Frustrating spins 3/2 on a pair of edge-sharing tetrahedra

All 6 sites have spin s = 3/2. H = Σ J Sᵢ·Sⱼ over 11 bonds:
J = 2 on 1–3, 1–6, 2–3, 2–6
J = 1 on 1–4, 1–5, 2–4, 2–5
J = x on 1–2, 3–4, 5–6
As x rises from 0, bound the first point x* at which the ground state's total spin changes.

Bounds are rounded outwards (lower ones down, upper ones up), and the intercepts and slopes of the states' lines are rounded up. Percentages come from the printed bounds.

Write H = A + xB. For x ≤ 0, Lieb–Mattis applies to the sublattices {1,2} and {3,4,5,6}, of spins 2×3/2 = 3 and 4×3/2 = 6, so S = 3. Let E be the lowest energy with S = 3, and F that of the other 9 sectors. Certified diagonalization (<0.1 s) gives, at x = 0:
S | multiplets | energy ≥ | slope ⟨B⟩ ≤
0 | 34 | −24.001 | 2.251
1 | 90 | −26.391 | 3.695
2 | 120 | −29.046 | 5.162
3 | 120 | −31.805 | 6.643
4 | 96 | −26.137 | 6.526
5 | 64 | −18.927 | 6.430
6 | 35 | −10.091 | 6.389
The 3 sectors left out have energy ≥ 0.460.

Split B into solvable pieces:
  S₁·S₂ ≥ −(3/2)×(3/2 + 1) = −3.75
  S₃·S₄ ≥ −(3/2)×(3/2 + 1) = −3.75; likewise S₅·S₆
So B ≥ −3.75 − 2×3.75 = −11.25. By Weyl, F ≥ −29.046 − 11.25x while E's state at x = 0 gives E ≤ −31.804 + 6.643x, so x* ≥ 2.758/17.893 ≥ 0.154.

E and F are concave, so they lie above their chords and below their states' lines ⟨A⟩ + x⟨B⟩. The spin holds while one of E's lines is under F's chords, and has changed once one of F's lines is under E's chords. A coarse scan first finds the spin changed at x = 1.5, so start there.
x = 1.5: E ≥ −22.061 with line −31.211 + 6.101x, and F ≥ −22.765 (S = 1) with line −24.312 + 1.032x.
  −31.211 + 6.101x minus F's chord is −2.165 at 0 and 0.7055 at 1.5, so x* ≥ 1.5×2.165/2.8705 ≥ 1.13.
  −24.312 + 1.032x minus E's chord is 7.493 at 0 and −0.703 at 1.5, so x* ≤ 1.5×7.493/8.196 ≤ 1.38.
x = 1.3: E ≥ −23.305 with line −31.517 + 6.318x, and F ≥ −23.246 (S = 2) with line −28.349 + 3.926x.
  [0, 1.3] is safe: at worst, at 1.3, −23.303 < −23.246.
  −31.517 + 6.318x minus F's chord is −0.0576 at 1.3 and 0.725 at 1.5, so x* ≥ 1.3 + 0.2×0.0576/0.7826 ≥ 1.314.
  −28.349 + 3.926x minus E's chord is 0.0598 at 1.3 and −0.399 at 1.5, so x* ≤ 1.3 + 0.2×0.0598/0.4588 ≤ 1.327.
x = 1.33: E ≥ −23.1158 with line −31.4863 + 6.2937x, and F ≥ −23.1283 (S = 2) with line −28.3218 + 3.905x.
  −31.4863 + 6.2937x minus F's chord is −0.05849 at 1.3 and 0.012621 at 1.33, so x* ≥ 1.3 + 0.03×0.05849/0.071111 ≥ 1.3246.
  −28.3218 + 3.905x minus E's chord is 0.0597 at 1.3 and −0.01235 at 1.33, so x* ≤ 1.3 + 0.03×0.0597/0.07205 ≤ 1.3249.

So 1.3246 ≤ x* ≤ 1.3249. The width is 0.023% of the lower end, and Weyl's bound reached 12% of that end. To first order in x, S = 0 would cross at (−24.001 + 31.805)/(6.643 − 2.251) ≈ 1.78. Classical spins start to cant near 1.33. Further diagonalization finds a ground state with S = 2 at x = 1.33; S = 1 at x = 1.5 and 2; S = 0 at x = 3, 5 and 10.